Is the CCSD density matrix that of any state? Cyclic CH₄OSi with C–O at 1.9 Å, (8e, 8o)

The model geometry is Cs, with these bond lengths in Å: C–O 1.45; Si–C 1.82; Si–O 1.69; C–H1, C–H2 1.09; Si–H3, Si–H4 1.48. Angles: H1–C–Si 122°, H3–Si–C 122°. Dihedrals: O–C–Si–H3 −99°, H1–C–Si–O −101°. From there C–O is set to 1.9 Å, with the other exactly given coordinates fixed. H is the Coulomb Hamiltonian of 8 electrons in the 8 natural orbitals of a ¹A′ CASSCF/def2-SVP solution, with 12 inner orbitals (9 a′, 3 a″) kept full. This finite model is defined by its integrals in double precision, and its lower bounds say nothing about the continuum.

Orbitals (Cs labels; main atomic weights):
1 (a′): σ(Si–C, C–H); C 2s 49%, H1/H2 1s 39%
2 (a″): σ(C–H); C 2p 56%, H1/H2 1s 42%
3 (a′): σ(Si–C); C 2p 57%, Si 3p 24%
4 (a′): σ(C–O); O 2p 58%, C 2p 38%
5 (a′): σ*(C–O); C 2p 52%, O 2p 39%
6 (a′): σ*(Si–C); Si 3p 33%, C 2p 22%, Si 3s 18%, non-valence 15%
7 (a″): σ*(C–H); H1/H2 1s 53%, C 2p 38%
8 (a′): σ*(C–H); H1/H2 1s 53%, C 2s 27%

The determinant Φ with occupations |22220000⟩ lies at −403.7096 hartree. E is H's lowest singlet eigenvalue, in millihartree (mEh) from there, and −E will be called the correlation energy. Which positivity conditions do the CCSD moments break, and does that take the CCSD energy below E?

Energy bounds are rounded outwards (lower ones down, upper ones up), and the Hartree–Fock, MP2, CCSD and CCSD(T) energies towards E. The bounds' gaps, and the percentages that follow, come from the printed numbers.

⟨H⟩ is linear in the one- and two-electron density matrices (the moments), so its minimum under conditions that every state obeys is a lower bound, here certified in interval arithmetic. The minimizing moments are called the optimum. With annihilators a, occupations n = a†a and their total N, ⟨B†B⟩ ≥ 0 for any linear combination B of monomials aa (D), a†a† (Q) or a†a (G). For aaa (T1) or a†aa (T2), the three-electron terms cancel in ⟨B†B + BB†⟩ ≥ 0. The moments are spin-invariant, and obey the sum rules ⟨X(N − 8)⟩ = ⟨XS_z⟩ = 0 for X = 1 or a†a.

Full CI (924 ¹A′ functions) gives a state Ψ with the leading weights |22220000⟩ 0.903, |22202000⟩ 0.060, |22020200⟩ 0.0057, |11220011⟩ 0.0050, |20220020⟩ 0.0036, |22111100⟩ 0.0026. Ψ proves E ≤ −120.287 and is numerically exact, so a lower bound's gap to that is its own slack. MP2, CCSD (iterated from the CISD amplitudes) and CCSD(T) are floating-point values for the same H, on the restricted Hartree–Fock solution that Φ relaxes to. Its HOMO–LUMO gap is 0.60 hartree. In mEh from Φ, it lies at −0.758, MP2 at −89.663, CCSD at −118.928 and CCSD(T) at −119.948.

The CCSD moments are symmetrized matrix elements between its left (Λ) and right states. They obey the sum rules and give its energy, but since the two states differ, squares need not be positive. Like the optima, they are uncertified. In this selection, n with no arrow counts both spins, and S is an orbital's spin.
rounded mean of | Ψ | CCSD | DQG+T1+T2 | DQG
n₁ | 1.982 | 1.982 | 1.982 | 1.975
n₂ | 1.977 | 1.977 | 1.977 | 1.974
n₃ | 1.974 | 1.975 | 1.974 | 1.970
n₄ | 1.867 | 1.872 | 1.867 | 1.861
n₅ | 0.133 | 0.128 | 0.133 | 0.139
n₆ | 0.026 | 0.025 | 0.026 | 0.032
n₇ | 0.021 | 0.020 | 0.021 | 0.026
n₈ | 0.020 | 0.020 | 0.021 | 0.025
a†₅↑a†₅↓a₄↓a₄↑ | −0.240 | −0.237 | −0.240 | −0.245
a†₆↑a†₆↓a₃↓a₃↑ | −0.079 | −0.079 | −0.080 | −0.089
a†₇↑a†₇↓a₂↓a₂↑ | −0.063 | −0.062 | −0.063 | −0.068
S₇·S₈ | −0.005 | −0.005 | −0.005 | −0.004
S₂·S₇ | −0.004 | −0.004 | −0.004 | −0.005

An eigenvalue is the least value of a condition's mean square over B with coefficients of norm 1. For the CCSD moments:
condition | eigenvalue | its operator B
D | −0.00013 | 0.61 a₅↓a₅↑ − 0.42 a₆↓a₆↑ − 0.33 a₈↓a₈↑ − 0.31 a₇↓a₇↑ + 0.25 a₆↓a₅↑ + …
Q | −0.00015 | 0.52 a†₄↑a†₄↓ − 0.48 a†₃↑a†₄↓ + 0.48 a†₃↓a†₄↑ + 0.26 a†₁↑a†₄↓ − 0.26 a†₁↓a†₄↑ + …
G | −0.00021 | 0.39 a†₃↑a₆↑ + 0.39 a†₃↓a₆↓ − 0.38 a†₄↑a₅↑ − 0.38 a†₄↓a₅↓ + 0.27 a†₂↑a₇↑ + …
T1 | above −10⁻⁵ | –
T2 | −0.00045 | 0.48 n₅↓a₄↑ + 0.45 n₅↑a₄↑ − 0.33 n₄↓a₄↑ − 0.31 a†₄↓a₅↓a₅↑ + 0.24 n₆↑a₃↑ + …

CCSD violates D, for example on orbitals 3 [σ(Si–C)], 4 [σ(C–O)], 5 [σ*(C–O)] and 6 [σ*(Si–C)]. Take B₁ = a₄↑a₃↑ and B₂ = a₆↑a₅↑.
rounded mean of | Ψ | CCSD
B₁†B₁ = n₃↑n₄↑ | 0.921805 | 0.923600
B₂†B₂ = n₅↑n₆↑ | 0.001214 | 0.000260
B₁†B₂ = a†₃↑a†₄↑a₆↑a₅↑ | 0.017061 | 0.015920
In the last column the cross term's size exceeds the Cauchy–Schwarz limit √(0.923600×0.000260) = 0.015496. For B = B₁ − 51B₂, ⟨B†B⟩ = 0.923600 + 2601×0.000260 − 102×0.015920 = −0.023980, against 2.339197 in Ψ.

CCSD violates Q, for example on orbitals 3 [σ(Si–C)], 4 [σ(C–O)], 5 [σ*(C–O)], 6 [σ*(Si–C)] and 8 [σ*(C–H)]. Take B₁ = a†₆↑a†₈↑, B₂ = a†₅↑a†₆↑ and B₃ = a†₃↑a†₄↑.
rounded mean of | Ψ | CCSD
B₁†B₁ = (1−n₆↑)(1−n₈↑) = 1 − n₆↑ − n₈↑ + n₆↑n₈↑ | 0.977303 | 0.977729
B₂†B₂ = (1−n₅↑)(1−n₆↑) = 1 − n₅↑ − n₆↑ + n₅↑n₆↑ | 0.921848 | 0.923678
B₃†B₃ = (1−n₃↑)(1−n₄↑) = 1 − n₃↑ − n₄↑ + n₃↑n₄↑ | 0.001260 | 0.000274
B₁†B₂ = (1 − n₆↑)a†₅↑a₈↑ | −0.000075 | −0.000204
B₁†B₃ = a₈↑a₆↑a†₃↑a†₄↑ = a†₃↑a†₄↑a₈↑a₆↑ | −0.003624 | −0.003498
B₂†B₃ = a₆↑a₅↑a†₃↑a†₄↑ = a†₃↑a†₄↑a₆↑a₅↑ | 0.017061 | 0.015920
For B = B₁ − 3B₂ + 171B₃, the last column gives ⟨B†B⟩ = 0.977729 + 9×0.923678 + 29241×0.000274 + 6×0.000204 − 342×0.003498 − 1026×0.015920 = −0.226147, against 27.374051 in Ψ.

CCSD violates G, for example on orbitals 2 [σ(C–H)], 4 [σ(C–O)], 5 [σ*(C–O)], 6 [σ*(Si–C)] and 7 [σ*(C–H)]. Take B₁ = a†₆↑a₂↓, B₂ = a†₅↑a₂↓ and B₃ = a†₄↑a₇↓.
rounded mean of | Ψ | CCSD
B₁†B₁ = n₂↓(1−n₆↑) = n₂↓ − n₂↓n₆↑ | 0.976740 | 0.977171
B₂†B₂ = n₂↓(1−n₅↑) = n₂↓ − n₂↓n₅↑ | 0.923480 | 0.925297
B₃†B₃ = (1−n₄↑)n₇↓ = n₇↓ − n₄↑n₇↓ | 0.001204 | 0.000451
B₁†B₂ = −n₂↓a†₅↑a₆↑ | −0.000097 | −0.000031
B₁†B₃ = a†₂↓a₆↑a†₄↑a₇↓ = a†₂↓a†₄↑a₇↓a₆↑ | 0.007807 | 0.007653
B₂†B₃ = a†₂↓a₅↑a†₄↑a₇↓ = a†₂↓a†₄↑a₇↓a₅↑ | 0.019632 | 0.019121
For B = B₁ + 3B₂ − 138B₃, the last column gives ⟨B†B⟩ = 0.977171 + 9×0.925297 + 19044×0.000451 − 6×0.000031 − 276×0.007653 − 828×0.019121 = −0.050914, against 13.806426 in Ψ.

The lower bounds L are:
conditions | L | gap over −E | seconds
DQ | −573.769 | 377% | 0.2
DQG | −134.119 | 11% | 0.2
DQG+T1 | −123.994 | 3.1% | 0.5
DQG+T1+T2 | −120.625 | 0.28% | 4.2
Each comes with an identity ⟨H⟩ − L = a sum of squares, which holds for any moments that obey the sum rules. Split by condition, the certificates found give, in mEh:
certificate | moments | D | Q | G | T1 | T2 | rounding | ⟨H⟩ − L
DQ | Ψ | 239.183 | 214.298 | – | – | – | 0.001 | 453.482
DQ | CCSD | 240.296 | 214.544 | – | – | – | 0.001 | 454.841
DQG | Ψ | 1.582 | 1.794 | 10.455 | – | – | 0.001 | 13.832
DQG | CCSD | 1.547 | 1.779 | 11.865 | – | – | 0.000 | 15.191
DQG+T1 | Ψ | 0.076 | 0.169 | 1.264 | 2.197 | – | 0.001 | 3.707
DQG+T1 | CCSD | 0.062 | 0.106 | 2.686 | 2.210 | – | 0.002 | 5.066
DQG+T1+T2 | Ψ | 0.007 | 0.003 | 0.113 | 0.001 | 0.214 | 0.000 | 0.338
DQG+T1+T2 | CCSD | 0.014 | 0.003 | 0.680 | 0.002 | 0.997 | 0.001 | 1.697

CCSD is at least 1.359 mEh above E (about 1.1% of −E), although no state has its moments. CCSD(T) is at least 0.339 mEh above E (about 0.28% of −E). MP2 is at least 30.624 mEh above E (about 25% of −E).